Building Bazley's bound for ¹Σ⁺, ³Σ⁺ and ³Π in He₂H³⁺ (line, R = 0.8 bohr)

Two electrons move in the continuum around fixed nuclei: He(1), He(2) and H lie on a line in that order, with spacing R, where R = 0.8. In atomic units Ĥ = h₁ + h₂ + 1/r₁₂, with h = −∇²/2 − 2/r_He(1) − 2/r_He(2) − 1/r_H. Energies omit the nuclear repulsion, 2/0.8 + 4/0.8 + 2/1.6 = 8.75. The point group is C∞v, of whose rotations about the z axis only multiples of 45° are used to sort the states. In each of the sectors ¹Σ⁺ (totally symmetric), ³Σ⁺ and ³Π (transforming like x), the levels are E₀ ≤ E₁ ≤ …, with each multiplet counted once. Which configurations carry the lower bound on E₀?

Bounds are rounded outwards (lower ones down, upper ones up). Gaps and percentages come from the printed numbers.

The states of h below −0.61 are counted by the eigenvalues above 1 of its Birman–Schwinger kernel. Expanding that in 1950 Sturmians, with a bound on the rest, shows that eigenvalue number 31 is at most 0.949, so there are only 30: 10×σ + 6×π + 3×δ + φ. Gaussian orbitals |i⟩ approximate those, and 3×σ + 2×π more, marked °, allow for correlation. Bounds on their residuals prove h ≥ Σ eᵢ|i⟩⟨i| − 0.61(1 − P), where P projects on all 37. These are the main ones used below, with their radius about the centre of charge, their mean inverse distance from each kind of centre (which shows where they sit) and their e:

orbital | √⟨r²⟩ | ⟨1/r_He(1)⟩ | ⟨1/r_He(2)⟩ | ⟨1/r_H⟩ | e
1σ | 0.704 | 1.71 | 2.11 | 1.01 | −5.794
2σ | 1.07 | 1.55 | 1.30 | 1.22 | −3.621
1π | 1.41 | 0.84 | 0.91 | 0.71 | −2.451
3σ | 1.80 | 0.71 | 0.96 | 0.79 | −2.182
5σ | 2.6 | 0.57 | 0.53 | 0.51 | −1.436
2π | 2.2 | 0.56 | 0.56 | 0.57 | −1.412
1δ | 2.5 | 0.48 | 0.49 | 0.45 | −1.279
3π | 3.1 | 0.43 | 0.46 | 0.39 | −1.187
6σ | 3.6 | 0.37 | 0.45 | 0.39 | −1.084
9σ | 4.8 | 0.31 | 0.30 | 0.28 | −0.792
6π | 5.5 | 0.26 | 0.27 | 0.24 | −0.696
10σ | 6.1 | 0.23 | 0.27 | 0.24 | −0.647
8π° | 2.5 | 0.92 | 1.18 | 0.70 | −0.043
12σ° | 2.2 | 1.52 | 1.22 | 0.77 | −0.042
13σ° | 2.3 | 0.88 | 2.42 | 0.95 | 0.154

Without repulsion a configuration has its bare energy, the sum of its e. A state with an electron outside P is only known to lie above −5.794 − 0.61 = −6.404, a ceiling on every bound from these orbitals. Bazley's projection restores part of the repulsion: by Cauchy–Schwarz, 1/r₁₂ is at least the operator that is (Q r₁₂ Q)⁻¹ on a set Q of configurations and 0 elsewhere, so that replacement lowers every level. A bound is set either by an eigenvalue of the matrix inside Q or by something left outside. Q starts from the lowest configuration. Each later step adds the lowest one outside if that holds the bound down, and otherwise the one that gains most at that step. The first few give a certificate: with their bare energies D on a diagonal and a rounded matrix M ≥ Q r₁₂ Q, completing squares in D + M⁻¹ − x leaves as many negative ones as there are eigenvalues below x. That is done with the exact M⁻¹ and shown rounded, without terms under 0.0005, and rounding M and x can leave it a little below the table's row for the same configurations. The conclusions use each table's last row, and not these short certificates.

¹Σ⁺ has 13·14/2 (σ⊗σ) + 8·9/2 (π⊗π) + 3·4/2 (δ⊗δ) + 1·2/2 (φ⊗φ) = 134 configurations. From above, 256 correlated Gaussians give −10.2150, which leaves 1.3730 to recover from bare (1σ)².

added to Q | its bare energy | bound set by | E₀ ≥ | recovered
(1σ)² | −5.794 − 5.794 = −11.588 | Q's matrix | −10.472 | 81.3%
1σ 3σ | −5.794 − 2.182 = −7.976 | Q's matrix | −10.432 | 84.2%
(2σ)² | −3.621 − 3.621 = −7.242 | Q's matrix | −10.410 | 85.8%
1σ 13σ° | −5.794 + 0.154 = −5.640 | Q's matrix | −10.398 | 86.7%
1σ 6σ | −5.794 − 1.084 = −6.878 | Q's matrix | −10.386 | 87.5%
1σ 10σ | −5.794 − 0.647 = −6.441 | Q's matrix | −10.374 | 88.4%
1σ 12σ° | −5.794 − 0.042 = −5.836 | Q's matrix | −10.367 | 88.9%
all 134 |  | Q's matrix | −10.294 | 94.2%

For the first three, with x = −10.413:

rows of M | rows of M⁻¹, to four decimals | diagonal of D + M⁻¹ − x
0.897  −0.258  0.189 | 1.1891  0.1556  −0.1399 | 0.0141
−0.258  1.767  −0.227 | 0.1556  0.5988  0.0787 | 3.0358
0.189  −0.227  1.354 | −0.1399  0.0787  0.7713 | 3.9423

The quadratic form is about 3.942(v₃ − 0.035v₁ + 0.020v₂)² + 3.034(v₂ + 0.052v₁)² + 0.0008v₁². Outside Q nothing is below 1σ 2σ at −9.415, so E₀ ≥ −10.413, against the table's −10.410.

³Σ⁺ has 13·12/2 (σ⊗σ) + 8·7/2 (π⊗π) + 3·2/2 (δ⊗δ) = 109 configurations. From above, 256 correlated Gaussians give −8.5840, which leaves 0.8310 to recover from bare 1σ 2σ.

added to Q | its bare energy | bound set by | E₀ ≥ | recovered
1σ 2σ | −5.794 − 3.621 = −9.415 | Q's matrix | −8.677 | 88.8%
2σ 3σ | −3.621 − 2.182 = −5.803 | Q's matrix | −8.657 | 91.2%
1σ 5σ | −5.794 − 1.436 = −7.230 | Q's matrix | −8.651 | 91.9%
1σ 12σ° | −5.794 − 0.042 = −5.836 | Q's matrix | −8.646 | 92.5%
1σ 9σ | −5.794 − 0.792 = −6.586 | Q's matrix | −8.642 | 93.0%
2σ 6σ | −3.621 − 1.084 = −4.705 | Q's matrix | −8.639 | 93.4%
2σ 13σ° | −3.621 + 0.154 = −3.467 | Q's matrix | −8.636 | 93.7%
all 109 |  | Q's matrix | −8.600 | 98.1%

For the first three, with x = −8.652:

rows of M | rows of M⁻¹, to four decimals | diagonal of D + M⁻¹ − x
1.356  −0.300  −0.197 | 0.7688  0.1061  0.0540 | 0.0058
−0.300  2.093  0.160 | 0.1061  0.4948  −0.0234 | 3.3438
−0.197  0.160  2.492 | 0.0540  −0.0234  0.4071 | 1.8291

The quadratic form is about 3.344(v₂ + 0.032v₁ − 0.007v₃)² + 1.829(v₃ + 0.030v₁)² + 0.0008v₁². Outside Q nothing is below 1σ 3σ at −7.976, so E₀ ≥ −8.652, against the table's −8.651.

³Π has 13·8 (σ⊗π) + 8·3 (π⊗δ) + 3·1 (δ⊗φ) = 131 configurations. From above, 256 correlated Gaussians give −7.5142, which leaves 0.7308 to recover from bare 1σ 1π.

added to Q | its bare energy | bound set by | E₀ ≥ | recovered
1σ 1π | −5.794 − 2.451 = −8.245 | Q's matrix | −7.593 | 89.2%
1σ 3π | −5.794 − 1.187 = −6.981 | Q's matrix | −7.580 | 91.0%
1π 3σ | −2.451 − 2.182 = −4.633 | Q's matrix | −7.572 | 92.1%
1σ 8π° | −5.794 − 0.043 = −5.837 | Q's matrix | −7.565 | 93.0%
1σ 6π | −5.794 − 0.696 = −6.490 | Q's matrix | −7.558 | 94.0%
2σ 2π | −3.621 − 1.412 = −5.033 | Q's matrix | −7.555 | 94.4%
1π 1δ | −2.451 − 1.279 = −3.730 | Q's matrix | −7.553 | 94.7%
all 131 |  | Q's matrix | −7.531 | 97.7%

For the first three, with x = −7.573:

rows of M | rows of M⁻¹, to four decimals | diagonal of D + M⁻¹ − x
1.533  −0.372  −0.221 | 0.6818  0.0831  0.0649 | 0.0098
−0.372  3.020  0.043 | 0.0831  0.3413  0.0016 | 0.9333
−0.221  0.043  2.268 | 0.0649  0.0016  0.4472 | 3.3872

The quadratic form is about 3.387(v₃ + 0.019v₁)² + 0.933(v₂ + 0.089v₁)² + 0.0012v₁². Outside Q nothing is below 1σ 2π at −7.206, so E₀ ≥ −7.573, against the table's −7.572.

Taking out of the full Q every configuration with an orbital of one symmetry lowers the bounds by:

orbitals | ¹Σ⁺ | ³Σ⁺ | ³Π
σ | 1.294 (to bare (1σ)²) | 0.815 (to bare 1σ 2σ) | 0.714 (to bare 1σ 1π)
π | 0.034 | 0.007 | 0.714 (to bare 1σ 1π)
δ | under 0.001 | under 0.001 | 0.004
φ | under 0.001 | unused | under 0.001

The full bounds took 120 s. In the vector that attains each (uncertified), the slack comes from the projected repulsion and from replacing h by e. Those two parts reach from the unrounded bound up to that vector's own true energy, and so need not add up to the gap to the Gaussians' upper bound. That gap is also given relative to the ionization energy (the ion's ground energy, from a separate trial function, less this level's upper bound: −5.792 + 10.215 = 4.423 for ¹Σ⁺, −5.792 + 8.584 = 2.792 for ³Σ⁺, −5.792 + 7.514 = 1.722 for ³Π).

sector | leading weights | true − projected repulsion | ⟨h₁ + h₂⟩ − bare | gap
¹Σ⁺ | (1σ)² 0.986, 1σ 3σ 0.0071, (2σ)² 0.0027 | 1.3175 − 1.2350 = 0.0825 | 0.0066 | 0.0790 (1.8%)
³Σ⁺ | 1σ 2σ 0.992, 1σ 5σ 0.0020, 2σ 3σ 0.0018 | 0.8047 − 0.7923 = 0.0124 | 0.0049 | 0.0160 (0.57%)
³Π | 1σ 1π 0.979, 1σ 3π 0.015, 1σ 8π° 0.0018 | 0.6952 − 0.6811 = 0.0141 | 0.0055 | 0.0168 (0.98%)